Twelve spin-polarized fermions on Haldane's sphere at 2l = 21 with Gaussian repulsion in the n = 2 level

N = 12 spin-polarized fermions share the 22 orbitals of one Landau level on a sphere, a finite shell with l = 21/2. That is the value 2l = (5/3) N + 1 of Jain's ν = 3/5 state. With n_m the number of pairs of angular momentum 2l − m (m odd), and Haldane's pseudopotentials V_m as coefficients,
H = 0.119 n₁ + 0.095 n₃ + 0.063 n₅ + 0.03 n₇ + 0.011 n₉ + 0.003 n₁₁ + 0.001 n₁₃.
These are the rounded values for exp(−r²/2) in the n = 2 Landau level, with r the chord in magnetic lengths ℓ and radius √(17/2). There is no neutralizing background. Bound the ground-state energy E.

Bounds are rounded outwards (lower ones down, upper ones up), and the certificate's constant down. Gaps come from the printed numbers, and the shares of the excess are rounded to sum to 100%.

The 11 numbers n_m ≥ 0 sum to 66. Spread evenly over the pair states they give 3.342, the mean energy of all 646,646 states. The occupations 1110000000111111111000 of the L_z orbitals give E ≤ 3.040. An unrestricted determinant (0.2 s) gives E ≤ 3.036. The best vector in 16,660 occupation states (2 s) gives E ≤ 2.983. Gaps to the best upper bound are given as shares of the 0.359 gained below that mean.

Minimizing ⟨H⟩ over mean n_m, under conditions that every state obeys, bounds E from below. The rank-k density multipole has the square G_k = 12 + 2 Σ R_k(m) n_m ≥ 0, where the 6j symbol in R_k(m) = 22(−1)^m{21/2 21/2 21−m; 21/2 21/2 k} makes it a polynomial in x = (21 − m)(22 − m)/241.5 − 1: R₁ = x, R₂ = (483 x² + 2 x − 161)/320. The ten holes form h_m = n_m − (1/11) w_m ≥ 0 pairs in a channel of w_m states, so n₁ ≥ 41/11, n₃ ≥ 37/11, n₅ ≥ 3 and so on.
With G₁ alone, the minimum 2.247 has n₁ = 3 and n₇ = 63, where R₁ ≈ 0.739, −0.130 and G₁ = 0. Dually, with rounded multipliers, every V_m ≥ 0.0433 + 0.1024 R₁, and Σ R_k n_m ≥ −6, so E ≥ 66·0.0433 − 6·0.1024 ≥ 2.243.
With G₁ and G₂ alone, the minimum 2.578 has n₁ ≈ 18.09, n₉ ≈ 35.28 and n₁₁ ≈ 12.64, where R₂ ≈ 0.326, −0.316, −0.059 and G₁ = G₂ = 0. Dually, again with rounded multipliers, every V_m ≥ 0.0491 + 0.0816 R₁ + 0.0293 R₂, so E ≥ 66·0.0491 − 6·0.1109 ≥ 2.575.
With G₁, …, G₄ alone, the minimum 2.584 has n₁ ≈ 17.67, n₉ ≈ 42.93, n₁₁ ≈ 3.39 and n₂₁ ≈ 2.01, where R₄ ≈ −0.362, −0.010, −0.349, 1.000 and G₁ = G₂ = G₄ = 0.
With G₁, …, G₅ alone, the minimum 2.814 has n₁ ≈ 14.99, n₅ ≈ 1.49, n₇ ≈ 30.61 and n₁₃ ≈ 18.91, where R₅ ≈ −0.468, 0.260, −0.205, 0.365 and G₁ = G₂ = G₅ = 0.
Each row gives the bound, and the multipole that its minimum violates most, both from unrounded n_m.
conditions | E ≥ | gap | worst multipole | time
G_k, k ≤ 1 | 2.247 | 205% | G₂ = −46 | <1 ms
G_k, k ≤ 2 | 2.578 | 113% | G₅ = −29 | <1 ms
G_k, k ≤ 3 | 2.578 | 113% | G₅ = −29 | <1 ms
G_k, k ≤ 4 | 2.584 | 111% | G₅ = −38 | <1 ms
G_k, k ≤ 5 | 2.814 | 47% | G₆ = −21 | <1 ms
G_k, k ≤ 6 | 2.844 | 39% | G₁₄ = −12 | <1 ms
G_k, k ≤ 8 | 2.850 | 37% | G₁₄ = −11 | <1 ms
G_k, k ≤ 10 | 2.851 | 37% | G₁₄ = −7.9 | 2 ms
G_k, k ≤ 12 | 2.851 | 37% | G₁₄ = −7.9 | 2 ms
G_k, k ≤ 16 | 2.853 | 36% | all ≥ 0 | 3 ms
all G_k, holes | 2.868 | 32% | all ≥ 0 | 6 ms
Onsager's choice, subtracting the potential's own multipole expansion, gives 2.826 (gap 44%).

A rounded certificate for the full linear program subtracts
0.04595 G₁ + 0.00898 G₂ + 0.00935 G₅ + 0.00202 G₆ + 0.00021 G₁₀ + 0.00378 G₁₈ + 0.00275 h₁₅ + 0.01815 h₁₇ + 0.02911 h₁₉ + 0.02489 h₂₁
from H, leaving the constant −0.80989 and pair energies ≥ 0.05572. So E ≥ 66·0.05572 − 0.80989 ≥ 2.867. The best trial state's excess of 0.116 over that sits, by unrounded values, in G₅ (33%), h₁₇ (16%), G₂ (14%), G₁₈ (13%), G₆ (9%) and h₁₉ (7%), with the other 8% in smaller terms. The unrounded certificate, which isn't printed, proves the stronger 2.868.

For cubic O, O†O + OO† has no three-body part, so it constrains the n_m too. Its positivity for O = a†a†a† (T1: 27 blocks up to 4×4, 30 ms) gives 2.919 (gap 18%). Adding O = a†a†a (T2: 31 blocks up to 11×11, 0.1 s) gives 2.949 (gap 9.5%). In all, 2.949 ≤ E ≤ 2.983, with the lower bound from the run with T2, whose own certificate isn't printed.

The mean n_m for m ≤ 19 at each optimum, and the structure factor from all the unrounded n_m (uncertified):
m | x | spread evenly | linear program | + T1, T2 | best trial
1 | 0.74 | 11.71 | 13.10 | 11.38 | 10.77
3 | 0.42 | 10.57 | 3.50 | 7.05 | 8.03
5 | 0.13 | 9.43 | 6.19 | 7.05 | 7.92
7 | −0.13 | 8.29 | 16.52 | 11.80 | 10.19
9 | −0.35 | 7.14 | 4.23 | 8.70 | 9.55
11 | −0.54 | 6.00 | 12.50 | 8.91 | 7.67
13 | −0.70 | 4.86 | 7.41 | 5.46 | 5.52
15 | −0.83 | 3.71 | 1.18 | 3.35 | 3.67
17 | −0.92 | 2.57 | 0.82 | 1.58 | 1.86
19 | −0.98 | 1.43 | 0.45 | 0.65 | 0.73
G_k/12 for k = 1, …, 12, linear program: 0, 0, 2.09, 0.16, 0, 0, 0.02, 1.23, 0.62, 0, 1.09, 1.44.
+ T1, T2: 0.00, 0.11, 1.51, 0.29, 0.20, 0.35, 0.53, 0.65, 0.53, 0.44, 0.69, 0.88.
Best trial: 0.00, 0.14, 1.29, 0.33, 0.34, 0.44, 0.60, 0.54, 0.53, 0.57, 0.62, 0.65.

Adding ⟨H⟩ ≤ 2.983 and extremizing each quantity proves that every ground state has 9.83 ≤ ⟨n₁⟩ ≤ 12.12, 5.62 ≤ ⟨n₃⟩ ≤ 10.16, 13.21 ≤ ⟨G₃⟩ ≤ 18.34 and G₁ ≤ 0.779. As L(L + 1) = 120.75 G₁, its angular momentum is L ≤ 9, out of a possible 60.